3-state Potts model on the honeycomb bilayer, with J₁, J₁′, J₂, J₃ and J₄

The infinite honeycomb bilayer consists of the integer points (x, y, z) with z = 0 or 1 and x − y not divisible by 3, with metric R² = x² + xy + y² + z². Each site has one of 3 colours s, and H = Σ J δ(sᵢ, sⱼ), counting each pair once, with couplings labelled by symmetry class.

class | R² | example | pairs per site
1 | 1 | (1,0,0) to (0,1,0), Δz = 0 | 3/2
1′ | 1 | (1,0,0) to (1,0,1), Δz = ±1 | 1/2
2 | 2 | (0,1,0) to (1,0,1) | 3/2
3 | 3 | (2,0,0) to (0,1,0) | 3
4 | 4 | (0,1,0) to (2,0,1), Δz = ±1 | 3

Bound the ground-state energy per site, E₀, for (J₁, J₁′, J₂, J₃, J₄) = (3, 3, 1, 1, 1), (6, 5, −5, 5, −5) and (3, −2, 2, 1, 1).

With spatial averages P = ⟨δ(sᵢ, sⱼ)⟩, the energy per site is E = (3/2)J₁P₁ + (1/2)J₁′P₁′ + (3/2)J₂P₂ + 3J₃P₃ + 3J₄P₄. An inequality that holds in every state of a small cluster can be averaged over all the cluster's symmetry images. That makes it a linear constraint on these moments in any configuration, periodic or not. Below, a, b, c, … are the values on a cluster's sites, in order, and brackets give the classes of their pairs. Each step adds a constraint that the last optimum violates, and minimizes E again. The steps were picked from a wider search, with the final certificate known.

For (3, 3, 1, 1, 1), E = (9/2)P₁ + (3/2)P₁′ + (3/2)P₂ + 3P₃ + 3P₄. Term by term, E ≥ 0 at the moments (P₁, P₁′, P₂, P₃, P₄) = (0, 0, 0, 0, 0).
On the tetrahedron a (1,−1,0), b (1,0,0), c (0,1,0), d (2,0,1) [ab, bc in class 1; bd in 2; ac in 3; ad, cd in 4], unit weights give ⟨Σ N²⟩ = 4 + 4P₁ + 2P₂ + 2P₃ + 4P₄ ≥ 4+1+1, or L₁ = −1 + 2P₁ + P₂ + P₃ + 2P₄ ≥ 0. Here N is the total weight of the sites of one colour, and 3 integers with a given sum have the least Σ N² when as equal as possible. It was −1 at the last optimum; now linear programming gives E ≥ 3/2 at (0, 0, 0, 0, 1/2).
On the centred triangle a (1,−1,0), b (1,0,0), c (2,0,0), d (0,1,0) [ab, bc, bd in 1; ac, ad, cd in 3], unit weights give ⟨Σ N²⟩ = 4 + 6P₁ + 6P₃ ≥ 4+1+1, or L₂ = −1 + 3P₁ + 3P₃ ≥ 0. It was −1; now E ≥ 2 at (0, 0, 0, 1/3, 1/3).
On the tetrahedron a (1,0,0), b (2,0,0), c (0,1,0), d (0,1,1) [ab, ac in 1; cd in 1′; ad in 2; bc in 3; bd in 4], unit weights give ⟨Σ N²⟩ = 4 + 4P₁ + 2P₁′ + 2P₂ + 2P₃ + 2P₄ ≥ 4+1+1, or L₃ = −1 + 2P₁ + P₁′ + P₂ + P₃ + P₄ ≥ 0. It was −1/3, but (0, 0, 2/3, 1/3, 0) still reaches 2.
On the rectangle a (2,0,0), b (0,1,0), c (2,0,1), d (0,1,1) [ac, bd in 1′; ab, cd in 3; ad, bc in 4], unit weights give ⟨Σ N²⟩ = 4 + 4P₁′ + 4P₃ + 4P₄ ≥ 4+1+1, or L₄ = −1 + 2P₁′ + 2P₃ + 2P₄ ≥ 0. It was −1/3; now E ≥ 17/8 at (0, 1/12, 1/2, 1/3, 1/12).
On a (1,−1,0), b (1,0,0), c (2,0,0), d (0,1,0), e (0,1,1) [ab, bc, bd in 1; de in 1′; be in 2; ac, ad, cd in 3; ae, ce in 4], unit weights give ⟨Σ N²⟩ = 5 + 6P₁ + 2P₁′ + 2P₂ + 6P₃ + 4P₄ ≥ 4+4+1, or L₅ = −2 + 3P₁ + P₁′ + P₂ + 3P₃ + 2P₄ ≥ 0. It was −1/4; now E ≥ 9/4 at (0, 0, 1/2, 1/2, 0).
On a (1,−1,0), b (1,0,0), c (2,0,0), d (0,1,0), e (1,−1,1), f (2,0,1), g (0,1,1) [ab, bc, bd in 1; ae, cf, dg in 1′; be, bf, bg in 2; ac, ad, cd, ef, eg, fg in 3; af, ag, ce, cg, de, df in 4], unit weights give ⟨Σ N²⟩ = 7 + 6P₁ + 6P₁′ + 6P₂ + 12P₃ + 12P₄ ≥ 9+4+4, or L₆ = −5 + 3P₁ + 3P₁′ + 3P₂ + 6P₃ + 6P₄ ≥ 0. It was −1/2; now E ≥ 5/2 at (0, 0, 1/3, 1/3, 1/3).
The certificate is E − 5/2 = (1/2)L₆ + 3P₁, in which no term is negative. From above, a search of periodic cells suggests colour 1 at (0,−1,0), (2,0,0), (0,1,0), (1,3,0), (−1,0,1), (1,0,1), (0,2,1), (0,4,1); colour 2 at (1,0,0), (−1,1,0), (1,2,0), (0,4,0), (1,−1,1), (0,1,1), (2,1,1), (1,3,1); otherwise colour 3, with periods (3,−3,0), (3,3,0) (24-site cell). Per cell 0 of 36, 0 of 12, 24 of 36, 24 of 72 and 12 of 72 pairs are alike, and the moments are (0, 0, 2/3, 1/3, 1/6), so E₀ = 5/2.
Relative to the ordering energy (a uniformly random configuration’s energy minus this one’s), 9/2 − 5/2 = 2, the gap went 125%, 50%, 25%, 25%, 19%, 13%, 0, and dropping one constraint reopens it to 13% (L₆). The simpler choice of colour 1 at (0,1,0), (2,1,0), (0,1,1), (2,1,1); colour 2 at (2,0,0), (3,1,0), (1,2,0), (1,0,1), (0,2,1), (1,3,1); otherwise colour 3, with periods (2,2,0), (−2,4,0) (16-site cell) has moments (0, 1/4, 1/2, 1/2, 0), so the certificate's nonzero term is L₆ = 1/4, and it lies (1/2)·(1/4) = 1/8 above the lower bound.

For (6, 5, −5, 5, −5), E = 9P₁ + (5/2)P₁′ − (15/2)P₂ + 15P₃ − 15P₄. With L₁ to L₆, E ≥ −39/2 at (1/3, 0, 1, 0, 1).
On (1,−1,0), (0,1,0), (2,0,1) [ab in 3; ac, bc in 4], weights 1, 1, −1 give ⟨Σ N²⟩ = 3 + 2P₃ − 4P₄ ≥ 1, or L₇ = 1 + P₃ − 2P₄ ≥ 0. It was −1; now E ≥ −25/2 at (0, 0, 1, 1/3, 2/3).
On (2,0,0), (0,1,0), (1,0,1) [ac, bc in 2; ab in 3], weights 1, 1, −1 give ⟨Σ N²⟩ = 3 − 4P₂ + 2P₃ ≥ 1, or L₈ = 1 − 2P₂ + P₃ ≥ 0. It was −2/3; now E ≥ −10 at (0, 0, 2/3, 1/3, 2/3).
On the sites of L₁, weights 1, 1, 1, −1 give ⟨Σ N²⟩ = 4 + 4P₁ − 2P₂ + 2P₃ − 4P₄ ≥ 1+1, or L₉ = 1 + 2P₁ − P₂ + P₃ − 2P₄ ≥ 0. It was −2/3; now E ≥ −43/5 at (4/15, 0, 8/15, 1/15, 8/15).
On the tetrahedron a (1,−1,0), b (2,0,0), c (0,1,0), d (1,0,1) [ad, bd, cd in 2; ab, ac, bc in 3], weights 1, 1, 1, −1 give ⟨Σ N²⟩ = 4 − 6P₂ + 6P₃ ≥ 1+1, or L₁₀ = 1 − 3P₂ + 3P₃ ≥ 0. It was −2/5; now E ≥ −8 at (2/9, 0, 4/9, 1/9, 5/9).
On the sites of L₆, weights 1, 1, 1, 1, −1, −1, −1 give ⟨Σ N²⟩ = 7 + 6P₁ − 6P₁′ − 6P₂ + 12P₃ − 12P₄ ≥ 1, or L₁₁ = 1 + P₁ − P₁′ − P₂ + 2P₃ − 2P₄ ≥ 0. It was −1/9; now E ≥ −29/4 at (1/6, 0, 1/2, 1/6, 1/2).
The certificate is E + 29/4 = (1/4)L₂ + (3/4)L₉ + (27/4)L₁₁ + (37/4)P₁′. Take colour 1 at (0,1,0), (2,1,0), (3,1,1), (1,3,1); colour 2 at (1,0,0), (1,2,0), (2,0,1), (0,2,1); otherwise colour 3, with periods (2,2,0), (−2,4,0) (16-site cell). Per cell 4 of 24, 0 of 8, 12 of 24, 8 of 48 and 24 of 48 pairs are alike, which matches the optimum, so E₀ = −29/4.
Relative to the ordering energy, 4/3 + 29/4 = 103/12, the gap went 143%, 61%, 32%, 16%, 8.7%, 0, and dropping one constraint reopens it to 0.97% (L₂), 2.9% (L₉) or 8.7% (L₁₁). For general couplings the multipliers are (J₁ + J₂ + 2J₃ + 2J₄)/4 on L₂, (3J₁ − 3J₂ − 6J₃)/4 on L₉, (J₄ − J₂)/2 on L₁₀, (3J₂ + 6J₃ − 3J₁ − 6J₄)/4 on L₁₁ and (2J₁′ + 3J₂ + 6J₃ − 3J₁ − 6J₄)/4 on P₁′. Varying J₂ alone, the proof holds for −6 ≤ J₂ ≤ −5.

For (3, −2, 2, 1, 1), E = (9/2)P₁ − P₁′ + 3P₂ + 3P₃ + 3P₄. With L₁ to L₁₁, E ≥ 1 at (0, 1, 0, 1/3, 1/3).
The certificate is E − 1 = (3/2)L₁ + (1/2)L₂ + (1 − P₁′) + (3/2)P₂. Take colour 1 where x − y ≡ 1, 5 mod 9; colour 2 for 2, 7; otherwise colour 3 (12-site cell). Per cell 0 of 18, 6 of 6, 0 of 18, 12 of 36 and 12 of 36 pairs are alike, which matches the optimum, so E₀ = 1.
Relative to the ordering energy, 25/6 − 1 = 19/6, dropping one constraint reopens the gap to 32% (L₁). Dropping just L₂ costs nothing. For general couplings the multipliers are 3J₄/2 on L₁, (2J₃ − J₄)/2 on L₂, (3J₁ − 6J₃ − 3J₄)/2 on P₁, −J₁′/2 on (1 − P₁′) and (3J₂ − 3J₄)/2 on P₂. Varying J₄ alone, the proof holds for 0 ≤ J₄ ≤ 1.

The searches whose results were kept took 0.4 s.